Ising model on the close-packed bilayer, with J₁, J₁′, J₂, J₃, J₄ and h

The infinite close-packed bilayer consists of the integer points (x, y, z) with z = 0 or 1 and x − y ≡ z mod 3, with metric R² = x² + xy + y² + 2z². Each site has a spin σ = ±1, and H = Σ J σᵢσⱼ − Σ h σᵢ, counting each pair once, with couplings labelled by symmetry class.

class | R² | example | pairs per site
1 | 3 | (0,0,0) to (1,1,0), Δz = 0 | 3
1′ | 3 | (0,0,0) to (1,0,1), Δz = ±1 | 3/2
2 | 6 | (0,0,0) to (0,2,1) | 3/2
3 | 9 | (0,0,0) to (3,0,0), Δz = 0 | 3
4 | 12 | (0,0,0) to (2,2,0) | 3

Bound the ground-state energy per site, E₀, for (J₁, J₁′, J₂, J₃, J₄, h) = (5, −5, 3, −1, 1, 32), (−4, 1, −2, 2, 1, 2), (4, 4, 3, 1, 1, 8), (3, −2, −1, 1, 1, 19), (3, 3, 1, 1, 1, 40) and (8, 4, 1, 3, 5, 86).

With spatial averages M = ⟨σ⟩ and C = ⟨σᵢσⱼ⟩, the energy per site is E = 3J₁C₁ + (3/2)J₁′C₁′ + (3/2)J₂C₂ + 3J₃C₃ + 3J₄C₄ − hM. An inequality that holds in every state of a small cluster can be averaged over all the cluster's symmetry images. That makes it a linear constraint on these moments in any configuration, periodic or not. Below, a, b, c, … are the values on a cluster's sites, in order, and brackets give the classes of their pairs. Each step adds a constraint that the last optimum violates, and minimizes E again. The steps were picked from a wider search, with the final certificate known.

For (5, −5, 3, −1, 1, 32), E = −32M + 15C₁ − (15/2)C₁′ + (9/2)C₂ − 3C₃ + 3C₄. Term by term, E ≥ −65 at the moments (M, C₁, C₁′, C₂, C₃, C₄) = (1, −1, 1, −1, 1, −1).
On the pair a (0,0,0), b (1,1,0) [in class 1], L₁ = ⟨(1−a)(1−b)⟩ = 1 − 2M + C₁ ≥ 0. It was −2 at the last optimum; now linear programming gives E ≥ −35 at (1, 1, 1, −1, 1, −1).
On (0,0,0), (2,2,0) [in class 4], L₂ = ⟨(1−a)(1−b)⟩ = 1 − 2M + C₄ ≥ 0. It was −2; now E ≥ −33 at (0, −1, 1, −1, 1, −1).
On the right triangle a (0,0,0), b (3,0,0), c (1,0,1) [ac in class 1′; bc in 2; ab in 3], ⟨(b+c−a)²⟩ = 3 − 2C₁′ + 2C₂ − 2C₃ ≥ 1, as the sum is odd, so L₃ = 1 − C₁′ + C₂ − C₃ ≥ 0. It was −2; now E ≥ −27 at (0, −1, 1, −1, −1, −1).
On (0,0,0), (1,1,0), (1,0,1) [ab in 1; ac, bc in 1′], (a+b−c)² ≥ 1 gives L₄ = 1 + C₁ − 2C₁′ ≥ 0. It was −2; now E ≥ −23 at (1, 1, 1, −1, −1, 1).
On (0,0,0), (0,2,1) [in class 2], L₅ = ⟨(1−a)(1−b)⟩ = 1 − 2M + C₂ ≥ 0. It was −2; now E ≥ −45/2 at (0, −1, 0, −1, 0, −1).
On (0,0,0), (2,2,0), (−2,4,0) [all pairs in class 4], (a+b+c)² ≥ 1 gives L₆ = 1 + 3C₄ ≥ 0. It was −2; now E ≥ −65/3 at (1/3, −1/3, 1/3, −1/3, 1/3, −1/3).
On the regular tetrahedron a (2,−1,0), b (0,0,0), c (1,1,0), d (1,0,1) [ab, ac, bc in 1; ad, bd, cd in 1′], ⟨(a+b+c−d−1)²⟩ = 5 − 4M + 6C₁ − 6C₁′ ≥ 1, so L₇ = 2 − 2M + 3C₁ − 3C₁′ ≥ 0. It was −2/3; now E ≥ −62/3 at (1/3, −1/3, 1/9, −1/3, 5/9, −1/3).
On the tetrahedron a (1,−2,0), b (3,0,0), c (−1,2,0), d (1,0,1) [ad, bd, cd in 2; ab, ac, bc in 4], ⟨(a+b+c+d−1)²⟩ = 5 − 8M + 6C₂ + 6C₄ ≥ 1, so L₈ = 2 − 4M + 3C₂ + 3C₄ ≥ 0. It was −4/3; now E ≥ −41/2 at (1/2, 0, 1/3, 0, 2/3, 0).
The certificate is E + 41/2 = (21/2)L₁ + (21/8)L₂ + 3L₃ + (9/8)L₅ + (3/2)L₇ + (1/8)L₈, in which no term is negative. From above, a search of periodic cells suggests σ = −1 only where x + y + 4z ≡ 0, 3 mod 8 (16-site cell). Per cell 24 of 48, 8 of 24, 12 of 24, 8 of 48 and 24 of 48 pairs are antiparallel, which matches the optimum, so E₀ = −41/2.
Relative to the ordering energy (a uniformly random configuration’s energy minus this one’s), 41/2, the gap went 217%, 71%, 61%, 32%, 12%, 9.8%, 5.7%, 0.81%, 0, and dropping one constraint reopens it to 71% (L₁), 17% (L₂), 4.9% (L₃), 7.3% (L₅), 3.7% (L₇) or 0.81% (L₈). For general couplings the multipliers are (6J₁ + 3J₁′ − 6J₃)/2 on L₁, (6J₄ + 3h − 18J₁ − 6J₁′ − 9J₂ − 6J₃)/8 on L₂, −3J₃ on L₃, (3J₂ + 18J₃ + 3h − 18J₁ − 6J₁′ − 18J₄)/8 on L₅, (2J₃ − J₁′)/2 on L₇ and (6J₁ + 2J₁′ + 3J₂ + 2J₃ + 6J₄ − h)/8 on L₈. Varying h alone, the proof holds for 29 ≤ h ≤ 33. Below 29 the structure is beaten by σ = −1 only where x ≡ 0 mod 3 (6-site cell), with moments (1/3, −1/3, 1/9, 1/9, 1, −1/3). Above 33 it is beaten by σ = +1 everywhere, with moments (1, 1, 1, 1, 1, 1).

For (−4, 1, −2, 2, 1, 2), E = −2M − 12C₁ + (3/2)C₁′ − 3C₂ + 6C₃ + 3C₄. With L₁ to L₈, E ≥ −145/6 at (1/3, 1, −1, 1, −1, −1/3).
On (0,0,0), (3,0,0), (1,1,0) [ac, bc in 1; ab in 3], (a+b−c)² ≥ 1 gives L₉ = 1 − 2C₁ + C₃ ≥ 0. It was −2; now E ≥ −73/6 at (1/3, 1, −1, 1, 1, −1/3).
On (0,0,0), (2,2,0), (0,2,1) [ac, bc in 2; ab in 4], (a+b−c)² ≥ 1 gives L₁₀ = 1 − 2C₂ + C₄ ≥ 0. It was −4/3; now E ≥ −61/6 at (1/3, 1, −1, 1/3, 1, −1/3).
On (0,0,0), (1,1,0), (0,2,1) [ab in 1; bc in 1′; ac in 2], (b+c−a)² ≥ 1 gives L₁₁ = 1 − C₁ + C₁′ − C₂ ≥ 0. It was −4/3; now E ≥ −29/3 at (1/3, 0, −2/3, 1/3, −1, −1/3).
On (0,0,0), (3,0,0), (0,3,0) [all pairs in class 3], (a+b+c)² ≥ 1 gives L₁₂ = 1 + 3C₃ ≥ 0. It was −2; now E ≥ −55/6 at (1/3, 1/3, −1/3, 1/3, −1/3, −1/3).
On the centred triangle a (0,0,0), b (3,0,0), c (1,1,0), d (0,3,0) [ac, bc, cd in 1; ab, ad, bd in 3], ⟨(a+b−c+d−1)²⟩ = 5 − 4M − 6C₁ + 6C₃ ≥ 1, so L₁₃ = 2 − 2M − 3C₁ + 3C₃ ≥ 0. It was −2/3; now E ≥ −53/6 at (1/3, 5/9, −1/9, 1/3, 1/9, −1/3).
On (0,0,0), (1,1,0), (2,2,0) [ab, bc in 1; ac in 4], (a−b+c)² ≥ 1 gives L₁₄ = 1 − 2C₁ + C₄ ≥ 0. It was −4/9; now E ≥ −17/2 at (0, 1/3, −1/3, 1/3, −1/3, −1/3).
On a (1,−2,0), b (0,0,0), c (3,0,0), d (−1,2,0), e (1,0,1) [ab, bd in 1; be in 1′; ae, ce, de in 2; bc in 3; ac, ad, cd in 4], ⟨(a−b+c+d−e)²⟩ = 5 − 4C₁ + 2C₁′ − 6C₂ − 2C₃ + 6C₄ ≥ 1, so L₁₅ = 2 − 2C₁ + C₁′ − 3C₂ − C₃ + 3C₄ ≥ 0. It was −2/3; now E ≥ −8 at (0, 1/3, −2/3, 0, −1/3, −1/3).
The certificate is E + 8 = (1/4)L₆ + (27/8)L₉ + (3/4)L₁₁ + (1/8)L₁₂ + L₁₃ + (3/4)L₁₅. Take σ = −1 only where x − y + z ≡ 0, 1 mod 4 (8-site cell). Per cell 8 of 24, 10 of 12, 6 of 12, 16 of 24 and 16 of 24 pairs are antiparallel, which matches the optimum, so E₀ = −8.
Relative to the ordering energy, 8, the gap went 202%, 52%, 27%, 21%, 15%, 10%, 6.3%, 0, and dropping one constraint reopens it to 31% (L₉), 2.1% (L₁₁), 2.1% (L₁₂), 9.4% (L₁₃) or 6.3% (L₁₅). Dropping just L₆ costs nothing. As M = (3/4)L₉ + (1/4)L₁₂ − (1/2)L₁₃, any configuration within ε of E₀ has −(1/2)ε ≤ M ≤ 2ε.

For (4, 4, 3, 1, 1, 8), E = −8M + 12C₁ + 6C₁′ + (9/2)C₂ + 3C₃ + 3C₄. With L₁ to L₁₅, E ≥ −45/2 at (0, −1, −1, −1, −1/3, 1/3).
On a (2,−1,0), b (0,0,0), c (3,0,0), d (1,1,0), e (−1,2,0), f (1,0,1) [ab, ac, ad, bd, be, cd, de in 1; af, bf, df in 1′; cf, ef in 2; ae, bc in 3; ce in 4], ⟨(a+b+c+d+e+f−1)²⟩ = 7 − 12M + 14C₁ + 6C₁′ + 4C₂ + 4C₃ + 2C₄ ≥ 1, so L₁₆ = 3 − 6M + 7C₁ + 3C₁′ + 2C₂ + 2C₃ + C₄ ≥ 0. It was −28/3; now E ≥ −143/14 at (−1, −17/21, −1, −1, 1, −1/3).
On the regular octahedron a (0,0,0), b (1,1,0), c (−1,2,0), d (1,0,1), e (−1,1,1), f (0,2,1) [ab, ac, bc, de, df, ef in 1; ad, ae, bd, bf, ce, cf in 1′; af, be, cd in 2], ⟨(a+b+c+d+e+f−1)²⟩ = 7 − 12M + 12C₁ + 12C₁′ + 6C₂ ≥ 1, so L₁₇ = 1 − 2M + 2C₁ + 2C₁′ + C₂ ≥ 0. It was −34/21; now E ≥ −9 at (−1, −17/18, −1/18, −1, 1/18, −1/3).
On a (1,−2,0), b (2,−1,0), c (0,0,0), d (3,0,0), e (1,1,0), f (−1,2,0) [ab, ac, bc, bd, be, ce, cf, de, ef in 1; ae, bf, cd in 3; ad, af, df in 4], ⟨(a+b+c+d+e+f−1)²⟩ = 7 − 12M + 18C₁ + 6C₃ + 6C₄ ≥ 1, so L₁₈ = 1 − 2M + 3C₁ + C₃ + C₄ ≥ 0. It was −1/9, but (−1, −5/6, −1/6, −1, −1/6, −1/3) still reaches −9.
On a (1,−2,0), b (2,−1,0), c (0,0,0), d (3,0,0), e (1,1,0), f (−1,2,0), g (1,0,1) [ab, ac, bc, bd, be, ce, cf, de, ef in 1; bg, cg, eg in 1′; ag, dg, fg in 2; ae, bf, cd in 3; ad, af, df in 4], ⟨(a+b+c+d+e+f+g)²⟩ = 7 + 18C₁ + 6C₁′ + 6C₂ + 6C₃ + 6C₄ ≥ 1, so L₁₉ = 1 + 3C₁ + C₁′ + C₂ + C₃ + C₄ ≥ 0. It was −19/6; now E ≥ −183/34 at (3/17, −1/51, −13/51, −5/51, −13/51, −1/3).
On a (1,−2,0), b (0,0,0), c (3,0,0), d (1,1,0), e (−1,2,0), f (1,0,1) [ab, bd, be, cd, de in 1; bf, df in 1′; af, cf, ef in 2; ad, bc in 3; ac, ae, ce in 4], ⟨(a+b+c+d+e+f−1)²⟩ = 7 − 12M + 10C₁ + 4C₁′ + 6C₂ + 4C₃ + 6C₄ ≥ 1, so L₂₀ = 3 − 6M + 5C₁ + 2C₁′ + 3C₂ + 2C₃ + 3C₄ ≥ 0. It was −8/17; now E ≥ −73/14 at (1/7, −1/3, 5/21, −11/21, 5/21, 1/21).
The certificate is E + 73/14 = (5/14)L₁₆ + (3/2)L₁₇ + (5/14)L₁₈ + (17/14)L₁₉ + (5/14)L₂₀. Take σ = −1 only where x − 2y ≡ 0, 1, 2 mod 7 (14-site cell). Per cell 24 of 42, 12 of 21, 12 of 21, 24 of 42 and 24 of 42 pairs are antiparallel, and the moments are (1/7, −1/7, −1/7, −1/7, −1/7, −1/7), so E₀ = −73/14.
Relative to the ordering energy, 73/14, the gap went 332%, 96%, 73%, 73%, 3.2%, 0, and dropping one constraint reopens it to 4.1% (L₁₆), 40% (L₁₇), 2.8% (L₁₈), 73% (L₁₉) or 3.2% (L₂₀). The simpler choice of σ = −1 only where x + y + z ≡ 0, 2 mod 5 (10-site cell) has moments (1/5, −1/3, 1/5, −1/3, 7/15, −1/15), so the certificate's nonzero terms are L₁₆ = 4/15, L₁₉ = 4/15 and L₂₀ = 4/15, and it lies (5/14)·(4/15) + (17/14)·(4/15) + (5/14)·(4/15) = 18/35 above the lower bound.

For (3, −2, −1, 1, 1, 19), E = −19M + 9C₁ − 3C₁′ − (3/2)C₂ + 3C₃ + 3C₄. With L₁ to L₂₀, E ≥ −311/26 at (7/13, 1/13, 5/13, 7/13, −3/13, 1/13).
On the sites of L₈, ⟨(a+b+c−d−1)²⟩ = 5 − 4M − 6C₂ + 6C₄ ≥ 1, so L₂₁ = 2 − 2M − 3C₂ + 3C₄ ≥ 0. It was −6/13; now E ≥ −305/26 at (7/13, 1/13, 5/13, 5/13, −3/13, 1/13).
On the sites of L₁₆, ⟨(a+b+c+d+e−f−3)²⟩ = 15 − 24M + 14C₁ − 6C₁′ − 4C₂ + 4C₃ + 2C₄ ≥ 1, so L₂₂ = 7 − 12M + 7C₁ − 3C₁′ − 2C₂ + 2C₃ + C₄ ≥ 0. It was −16/13; now E ≥ −277/26 at (7/13, 1/13, 7/39, 1/13, −3/13, 1/13).
On the centred hexagon a (2,−1,0), b (0,0,0), c (3,0,0), d (1,1,0), e (−1,2,0), f (2,2,0), g (0,3,0) [ab, ac, ad, bd, be, cd, cf, de, df, dg, eg, fg in 1; ae, af, bc, bg, cg, ef in 3; ag, bf, ce in 4], ⟨(a+b+c+d+e+f+g−4)²⟩ = 23 − 56M + 24C₁ + 12C₃ + 6C₄ ≥ 1, so L₂₃ = 11 − 28M + 12C₁ + 6C₃ + 3C₄ ≥ 0. It was −56/13; now E ≥ −97/10 at (3/5, 1/5, 7/15, 7/15, 7/15, 1/5).
The certificate is E + 97/10 = (6/5)L₂ + (2/5)L₇ + (1/10)L₂₁ + (3/5)L₂₂ + (3/10)L₂₃. Take σ = −1 only where x + y ≡ 0 mod 5 (10-site cell). Per cell 12 of 30, 4 of 15, 4 of 15, 8 of 30 and 12 of 30 pairs are antiparallel, which matches the optimum, so E₀ = −97/10.
Relative to the ordering energy, 97/10, the gap went 23%, 21%, 9.8%, 0, and dropping one constraint reopens it to 2.4% (L₂), 2.4% (L₇), 0.52% (L₂₁), 3.7% (L₂₂) or 9.8% (L₂₃). For general couplings the multipliers are (6J₁ + 3J₁′ − 12J₃)/2 on L₁, (3J₂ + 6h − 36J₁ − 12J₁′ − 9J₃ − 6J₄)/10 on L₂, (18J₁ + J₁′ + 6J₂ − 3J₃ + 18J₄ − 3h)/10 on L₇, (12J₁ + 4J₁′ − J₂ − 2J₃ + 12J₄ − 2h)/10 on L₂₁, (3J₃ + 3h − 18J₁ − 6J₁′ − 6J₂ − 18J₄)/10 on L₂₂ and (6J₁ + 2J₁′ + 2J₂ + 4J₃ + 6J₄ − h)/10 on L₂₃. Varying h alone, the proof holds for 17 ≤ h ≤ 39/2. Above 39/2 the structure is beaten by σ = −1 only where 3x + y + 2z ≡ 0 mod 7 (14-site cell), with moments (5/7, 3/7, 13/21, 3/7, 3/7, 3/7).

For (3, 3, 1, 1, 1, 40), E = −40M + 9C₁ + (9/2)C₁′ + (3/2)C₂ + 3C₃ + 3C₄. With L₁ to L₂₃, E ≥ −67/3 at (2/3, 1/3, −1/3, 1/3, 4/9, 1/3).
On (0,0,0), (1,0,1) [in class 1′], L₂₄ = ⟨(1−a)(1−b)⟩ = 1 − 2M + C₁′ ≥ 0. It was −2/3; now E ≥ −179/9 at (7/9, 5/9, 5/9, 5/9, 11/27, 5/9).
On (0,0,0), (3,0,0) [in class 3], L₂₅ = ⟨(1−a)(1−b)⟩ = 1 − 2M + C₃ ≥ 0. It was −4/27; now E ≥ −137/7 at (5/7, 3/7, 3/7, 3/7, 3/7, 3/7).
The certificate is E + 137/7 = (51/7)L₁ + (18/7)L₂ + (3/2)L₅ + (1/7)L₂₃ + (9/2)L₂₄ + (15/7)L₂₅. Take σ = −1 only where x − 2y ≡ 0 mod 7 (14-site cell). Per cell 12 of 42, 6 of 21, 6 of 21, 12 of 42 and 12 of 42 pairs are antiparallel, which matches the optimum, so E₀ = −137/7.
Relative to the ordering energy, 137/7, the gap went 14%, 1.6%, 0, and dropping one constraint reopens it to 2.9% (L₁), 2.2% (L₂), 4.4% (L₅), 2.2% (L₂₃), 14% (L₂₄) or 1.6% (L₂₅). As C₂ = 3/7 − (12/7)L₁ − (3/7)L₂ + L₅ + (1/7)L₂₃ − (6/7)L₂₅, any configuration within ε of E₀ has 3/7 − (2/5)ε ≤ C₂ ≤ 3/7 + ε.

For (8, 4, 1, 3, 5, 86), E = −86M + 24C₁ + 6C₁′ + (3/2)C₂ + 9C₃ + 15C₄. With L₁ to L₂₅, E ≥ −77/2 at (1/2, 0, 0, 0, 1/2, 0).
On the sites of L₁₉, ⟨(a+b+c+d+e+f+g−4)²⟩ = 23 − 56M + 18C₁ + 6C₁′ + 6C₂ + 6C₃ + 6C₄ ≥ 1, so L₂₆ = 11 − 28M + 9C₁ + 3C₁′ + 3C₂ + 3C₃ + 3C₄ ≥ 0. It was −3/2; now E ≥ −377/10 at (3/5, 1/5, 1/5, 7/15, 7/15, 1/5).
The certificate is E + 377/10 = (21/5)L₁ + (93/10)L₂ + (1/10)L₂₁ + (6/5)L₂₃ + (21/5)L₂₄ + (3/5)L₂₆. Take σ = −1 only where x + y − 2z ≡ 0 mod 5 (10-site cell). Per cell 12 of 30, 6 of 15, 4 of 15, 8 of 30 and 12 of 30 pairs are antiparallel, which matches the optimum, so E₀ = −377/10.
Relative to the ordering energy, 377/10, the gap went 2.1%, 0, and dropping one constraint reopens it to 1.4% (L₁), 4.1% (L₂), 0.13% (L₂₁), 2.1% (L₂₃), 2.1% (L₂₄) or 2.1% (L₂₆). The simpler choice of σ = −1 only where y + 2z ≡ 0 mod 4 (8-site cell) has moments (1/2, 0, 0, 2/3, 1/3, 1/3), so the certificate's nonzero terms are L₂ = 1/3 and L₂₆ = 1, and it lies (93/10)·(1/3) + (3/5)·1 = 37/10 above the lower bound.

The searches whose results were kept took 0.6 s.